Anisotropic intensity-dependent Rabi model: bounds on ⟨a†a⟩

A doublet (σz = ±1, σ₊ = σ₋† = |↑⟩⟨↓|) couples to an untruncated oscillator a. In units of a's quantum,
H = a†a + 0.5σz + 0.25(a√(a†a)σ₊ + √(a†a)a†σ₋) + 0.3(√(a†a)a†σ₊ + a√(a†a)σ₋).
Enclose ⟨a†a⟩ in the lowest of the states that H connects to |0,↓⟩ (no quanta).

Bounds are rounded outwards (lower ones down, upper ones up), and pivots are rounded down. Widths come from the printed numbers.

a√(a†a)σ₊ annihilates |0,↓⟩, and √(a†a)a†σ₊ and √(a†a)a†σ₋ alternately generate |0,↓⟩, |1,↑⟩, |2,↓⟩, |3,↑⟩, |4,↓⟩, …. In this chain d(n) = ⟨n|H|n⟩ and β(n) = ⟨n−1|H|n⟩², counting sites from 0.
|2j,↓⟩: d(2j) = 2j − 0.5, β(2j) = 0.0625(2j)².
|2j+1,↑⟩: d(2j+1) = (2j+1) + 0.5 = 2j + 1.5, β(2j+1) = 0.09(2j+1)².
Thus d = −0.5, 1.5, 1.5, 3.5, 3.5, 5.5, 5.5, 7.5, … and β = 0, 0.09, 0.25, 0.81, 1, 2.25, 2.25, 4.41, ….

The lowest state is a trial state for H + εa†a, whose lowest level therefore obeys E(ε) ≤ E(0) + ε⟨a†a⟩. So E(0) is needed from above, and E(±ε) from below. The state ψ = (100, −16, 4, −1) has Σψ² = 10273 and Σdψ² = −5000 + 384 + 24 + 3.5 = −4588.5, and the links subtract 2(1600√0.09 + 64√0.25 + 4√0.81) ≥ 1031.2, so ⟨H⟩ ≤ (−4588.5 − 1031.2)/10273 ≤ −0.547. Its own value of a†a, (256 + 32 + 3)/10273 ≈ 0.0283, is no bound.

For ε = 0.05, d(2j) = 2.1j − 0.5 and d(2j+1) = 2.1j + 1.55. For any weight q > 0, a link can lower the energy by at most qψ(n)² + (β/q)ψ(n−1)², by a completed square. So H ≥ diag R, with R(n) = d(n) − q(n) − β(n+1)/q(n+1) and q(0) = 0. The weights q(2j) = 0.625(2j) and q(2j+1) = 0.625(2j+1) give
R(2j) = 2.1j − 0.5 − 0.625(2j) − 0.144(2j+1) = 0.562j − 0.644,
R(2j+1) = 2.1j + 1.55 − 0.625(2j+1) − 0.1(2j+2) = 0.65j + 0.725.
Beyond site 3, R(n) ≥ R(4) = 0.48 ≥ x = −0.5459, so there the pivots of H − x, eliminated inwards by p(n) = d(n) − x − β(n+1)/p(n+1), are at least q(n). From q(4) = 2.5, rounding down:
p(3): 4.1959 − 1/2.5 → 3.7959
p(2): 2.1459 − 0.81/3.7959 → 1.9325
p(1): 2.0959 − 0.25/1.9325 → 1.9665
p(0): 0.0459 − 0.09/1.9665 → 0.0001
All are positive, so E(0.05) ≥ −0.5459.

For ε = −0.05, d(2j) = 1.9j − 0.5 and d(2j+1) = 1.9j + 1.45. The same q gives R(2j) = 0.362j − 0.644 and R(2j+1) = 0.45j + 0.625. Beyond site 3, R(n) ≥ R(4) = 0.08 ≥ x = −0.5487, and from q(4) = 2.5:
p(3): 3.8987 − 1/2.5 → 3.4987
p(2): 1.9487 − 0.81/3.4987 → 1.7171
p(1): 1.9987 − 0.25/1.7171 → 1.8531
p(0): 0.0487 − 0.09/1.8531 → 0.0001
So E(−0.05) ≥ −0.5487.

Hence ⟨a†a⟩ ≥ (−0.5459 + 0.547)/0.05 = 0.022 and ⟨a†a⟩ ≤ (−0.547 + 0.5487)/0.05 = 0.034. With more digits in the energies, and ⟨a†a⟩ ≈ 0.0279 as the scale:
last site kept | ε | lower | upper | width/⟨a†a⟩
1 | ±0.1 | −0.023 | 0.074 | 3.5
1 | ±0.01 | −0.44 | 0.50 | 34
1 | ±0.001 | −4.63 | 4.68 | 334
3 | ±0.1 | 0.0256 | 0.0307 | 0.18
3 | ±0.01 | 0.0238 | 0.0321 | 0.30
3 | ±0.001 | −0.012 | 0.068 | 2.9
8 | ±0.1 | 0.0260 | 0.0303 | 0.15
8 | ±0.01 | 0.02772 | 0.02815 | 0.015
8 | ±0.001 | 0.027907 | 0.027951 | 0.0016

The curvature −E″(0) ≈ 0.042 adds about 0.042|ε| to the width at small ε, while errors in the energies are divided by |ε|. From the row with last site 8 and ε = ±0.001, 0.027907 ≤ ⟨a†a⟩ ≤ 0.027951.